A strict-correlation bound on the ground state of two electrons hopping on 7 sites of a square lattice

A finite lattice model has two spin-polarized electrons, at most one per site. The sites are A (2,0), B (0,1), C (1,1), D (2,1), E (1,2), F (2,2), G (1,3):

      A
  B C D
    E F
    G

The gate-screened pair energy 120(1/r − 1/√(r² + 16)) is rounded to w = 91, 57, 33, 27, 14 at squared distances r² = 1, 2, 4, 5, 10. A uniform field, adding 5 per unit of the first coordinate, gives the rounded site energies v = A 10, B 0, C 5, D 10, E 5, F 10, G 5. With n_i counting the particles on site i, the Hamiltonian is Ĥ = T + Σ v_i n_i + W, where W is the total repulsion and T hops with amplitude −t = −30 along the bonds AD, BC, CD, CE, DF, EF, EG. E₀ is its lowest eigenvalue.

Bounds are rounded outwards (lower ones down, upper ones up). Gaps come from the printed numbers.

The pair energies are
   B  C  D  E  F  G
A 27 57 91 27 33 14
B    91 33 57 27 27
C       91 91 57 33
D          57 91 27
E             91 91
F                57

Upper bounds. Without hopping, the best configuration (list of occupied sites) is AG, with repulsion 14 and site energy 15, so E₀ ≤ 29. A trial vector from diagonalizing 21 states gives E₀ ≤ −40.59, with ⟨n⟩ = A 0.38, B 0.06, C 0.19, D 0.37, E 0.37, F 0.09, G 0.53 (rounding makes them total 1.99). Gaps are relative to the 69.59 that hopping gains.

Lower bounds. For any potential u, Ĥ = (T + Σ (v_i + u_i) n_i) + (W − Σ u_i n_i). The first part describes free fermions, and is at least the sum of its lowest filled levels, which are rounded down here. The second is classical, and is at least its minimum over the 21 configurations.
1. Take u = 0. The filled levels sum to −63.27 − 22.74 = −86.01. The classical minimum is 14, at AG. So E₀ ≥ −72.01 (gap 45%).
2. Take u = −v, which leaves bare hopping. The filled levels sum to −70.04 − 30.00 = −100.04. The classical minimum is 14 + 15 = 29, at AG. So E₀ ≥ −71.04 (gap 44%).
3. Take the mean field of the trial occupations, Σ_{j≠i} w_ij ⟨n_j⟩, rounded and shifted: u = (5, 16, 55, 35, 46, 61, 0). The filled levels sum to −25.22 − 7.17 = −32.39. The classical minimum is 57 − 116 = −59, at CF. So E₀ ≥ −91.39 (gap 73%).
4. Maximize over u, which is Kohn–Sham theory with the strictly correlated functional, and round: u = (0, 6, 36, 30, 32, 26, 2). The filled levels sum to −37.23 − 10.16 = −47.39. The classical minimum is 27 − 32 = −5, at AE (tied with BF, CF, CG, DE and DG). So E₀ ≥ −52.39 (gap 17%).

Before u is rounded, mixtures of the free ground states and of the classical minima share one density, A 0.35, B 0.12, C 0.22, D 0.31, E 0.35, F 0.13, G 0.52 (uncertified). The determinant of the filled levels is itself a trial state, with energy at most −37.7. The gap of 11.80 has two sources: the trial vector lies 2.30 above step 4's sum of levels and 9.50 above its classical minimum. Eight of the vector's likeliest configurations are
configuration | repulsion W | Σu | W − Σu above its minimum | probability
DG | 27 | 32 | 0 | 0.204
AE | 27 | 32 | 0 | 0.162
AG | 14 | 2 | 17 | 0.136
DE | 57 | 62 | 0 | 0.134
CG | 33 | 38 | 0 | 0.111
AF | 33 | 26 | 12 | 0.036
BG | 27 | 8 | 24 | 0.036
AC | 57 | 36 | 26 | 0.034

Changing the hopping, with u optimized anew and each gap relative to that hopping's gain:
t | E₀ ≥, with u = 0 | E₀ ≥, best u | E₀ ≤ | gap
2 | 15.1 | 28.3531 | 28.3894 | 5.9%
5 | 7.3 | 23.89 | 25.30 | 38%
20 | −39.1 | −21.06 | −10.59 | 26%
30 | −72.1 | −52.39 | −40.59 | 17%
50 | −138.5 | −116.71 | −104.19 | 9.4%
200 | −638.5 | −614.34 | −600.58 | 2.2%